Cutting a 12-site piece of the triangular lattice into fragments: lower bounds in the extended Hubbard model

The sites, with one orbital each, lie on a triangular grid:

 1   2       3   4
   5   6   7   8
 9      10
  11  12

The 17 nearest-neighbour bonds are 1–2, 3–4, 5–6–7–8, 11–12, 1–5, 2–5, 2–6, 3–7, 3–8, 4–8, 5–9, 6–10, 7–10, 9–11 and 10–12. The Hamiltonian is H = −t Σ hᵢⱼ + U Σ nᵢ↑nᵢ↓ + V Σ (nᵢ − 1)(nⱼ − 1), where hᵢⱼ = Σσ (c†ᵢσ cⱼσ + h.c.) hops along a bond. Here t = 1, U = 4 and V = 1 on the bonds, so energies are in units of t.

We bound E₀, the lowest energy of this finite lattice model with 12 electrons, using interacting pieces of at most five sites.

Bounds are rounded outwards (lower ones down, upper ones up, after a tiny safety margin that can shift even round values). Gaps and percentages come from the printed numbers.

From above, the best determinant found, which breaks spin symmetry with |n↑ − n↓| up to 0.74, gives −7.891 and a Lanczos vector of spin 0 over 853,776 determinants gives E₀ ≤ −9.039, with a hopping energy of −14.0. For a lower bound, put xᵢ = nᵢ − 1 and qᵢ = xᵢ²/2. Since Σxᵢ = 0, the on-site terms equal 4Σqᵢ, and any multiple μΣxᵢ can be subtracted. If H is cut into pieces, E₀ is at least the sum of their lowest eigenvalues, each taken over all electron numbers N and spins S (Anderson's bound).

Start with the bonds. Each term is shared equally among those of the 17 pieces that contain it. Here μ = 0. Like pieces share a row.

piece | how many | N, S | energy ≥
−h₁₂ + 2q₁ + (4/3)q₂ + x₁x₂ | 4 | 2, 0 | −1.6943
−h₁₅ + 2q₁ + q₅ + x₁x₅ | 2 | 2, 0 | −1.7656
−h₂₅ + (4/3)q₂ + q₅ + x₂x₅ | 6 | 2, 0 | −1.9185
−h₃₈ + (4/3)(q₃ + q₈) + x₃x₈ | 1 | 2, 0 | −1.8403
−h₅₆ + q₅ + q₆ + x₅x₆ | 2 | 2, 0 | −2.0001
−h₉,₁₁ + 2(q₉ + q₁₁) + x₉x₁₁ | 2 | 2, 0 | −1.5616

So E₀ ≥ −4×1.6943 − 2×1.7656 − 6×1.9185 − 1.8403 − 2×2.0001 − 2×1.5616 = −30.7831. The pieces' ground states disagree: ⟨q₅⟩ is 0.219 in {1, 5} but 0.250 in {5, 6} (the symmetry-averaged trial state has 0.167). Moving a little of a term to the piece where it contributes the higher energy raises the sum.

The next table tunes the shares, then adds a free-electron piece that spans the whole graph (its minimum is −Σ|one-electron levels|), and then lets overlapping pieces trade terms Sᵢ·Sⱼ, xᵢxⱼ and longer hops that cancel in the sum. Each entry has its own tuned μ. A piece that lies inside a larger one is dropped.

pieces | how many | sites in each | equal | tuned | free piece | trades | gap/hopping energy | seconds
bonds | 17 | 2 | −30.79 | −30.68 | −15.44 | −15.44 | 46% | 1.9
stars (a site and its neighbours) | 8 | 3–5 | −12.41 | −10.60 | −10.59 | −10.45 | 10% | 4.8
connected triples | 25 | 3 | −17.85 | −14.01 | −12.59 | −12.43 | 24% | 5.6
connected sets of four | 39 | 4 | −18.50 | −11.04 | −11.01 | −10.64 | 11% | 26

For the stars, the three steps remove 54%, 0.3% and 4% of the equal shares' gap.

Here is a whole certificate on the stars, with the shares from the column “tuned” rounded. Here μ = 0.35. A piece's slack is its mean in the trial state less its bound.

piece | copies | N, S | energy ≥ | slack
−(h₁₂ + h₁₅ + h₂₅) − 0.8(h₂₆ + h₅₆) − 0.4h₅₉ + 4(q₁ + q₅) + 3.8q₂ + 0.6q₆ + 0.4q₉ − 0.35(x₁ + x₅) − 0.4x₂ − 0.15x₆ + 0.2x₉ + x₁x₂ + x₁x₅ + 0.9x₂x₅ + 0.45x₂x₆ + 0.65x₅x₆ + 0.8x₅x₉ | 1 | 4, 0 | −2.703 | 0.253
−0.2(h₂₆ + h₅₆) − 0.35h₆₇ − 0.3h₆,₁₀ − 0.1h₇,₁₀ + 0.2q₂ + 0.1q₅ + 2.45q₆ + 0.45q₇ + 0.3q₁₀ + 0.05(x₂ + x₅ + x₆) − 0.05(x₇ + x₁₀) + 0.1(x₂x₅ + x₇x₁₀) + 0.55(x₂x₆ + x₆x₇) + 0.35x₅x₆ + 0.4x₆x₁₀ | 1 | 4, 0 | −0.705 | 0.249
−(h₃₄ + h₃₈ + h₄₈) − 0.85(h₃₇ + h₇₈) + 3.25(q₃ + q₈) + 4q₄ − 0.45(x₃ + x₈) − 0.35x₄ − 0.15x₇ + x₃x₄ + x₄x₈ − 0.3(x₃x₇ + x₇x₈) + 0.35x₃x₈ | 1 | 3, 1/2 | −2.547 | 0.098
−0.15(h₃₇ + h₇₈) − 0.45(h₆₇ + h₇,₁₀) − 0.25h₆,₁₀ + 0.75(q₃ + q₈) + 0.6q₆ + 3.3q₇ + 0.4q₁₀ + 0.1(x₃ + x₈) − 0.1x₆ − 0.15x₁₀ + 1.3(x₃x₇ + x₇x₈) + 0.65x₃x₈ + 0.45x₆x₇ + 0.3x₇x₁₀ | 1 | 4, 0 | −0.794 | 0.286
−0.6h₅₉ − 0.55h₉,₁₁ − 0.1q₅ + 3.3q₉ + 0.5q₁₁ − 0.05x₅ − 0.45x₉ − 0.1x₁₁ + 0.2x₅x₉ + 0.6x₉x₁₁ | 1 | 4, 0 | −1.093 | 0.209
−0.2h₆₇ − 0.45(h₆,₁₀ + h₇,₁₀) − 0.4h₁₀,₁₂ + 0.35q₆ + 0.25q₇ + 3.25q₁₀ + 0.55q₁₂ − 0.15(x₆ + x₇) − 0.1x₁₀ + 0.1x₁₂ + 0.6(x₆x₁₀ + x₇x₁₀) + 0.8x₁₀x₁₂ | 1 | 4, 0 | −1.016 | 0.214
−0.45(h₉,₁₁ + h₁₁,₁₂) + 0.3q₉ + 3.05q₁₁ + 0.25q₁₂ − 0.1x₉ − 0.15x₁₁ − 0.05x₁₂ + 0.4x₉x₁₁ + 0.45x₁₁x₁₂ | 1 | 4, 0 | −0.767 | 0.142
−0.6h₁₀,₁₂ − 0.55h₁₁,₁₂ + 0.05q₁₀ + 0.45q₁₁ + 3.2q₁₂ − 0.05x₁₀ − 0.1x₁₁ − 0.4x₁₂ + 0.2x₁₀x₁₂ + 0.55x₁₁x₁₂ | 1 | 3, 1/2 | −1.064 | 0.200

So E₀ ≥ −2.703 − 0.705 − 2.547 − 0.794 − 1.093 − 1.016 − 0.767 − 1.064 = −10.689. The slacks add up to 1.651, which is this certificate's gap up to rounding, and 17% of that lies in the piece on {3, 6, 7, 8, 10}. The best entry in the table of all the cuts gives −10.45 ≤ E₀ ≤ −9.039.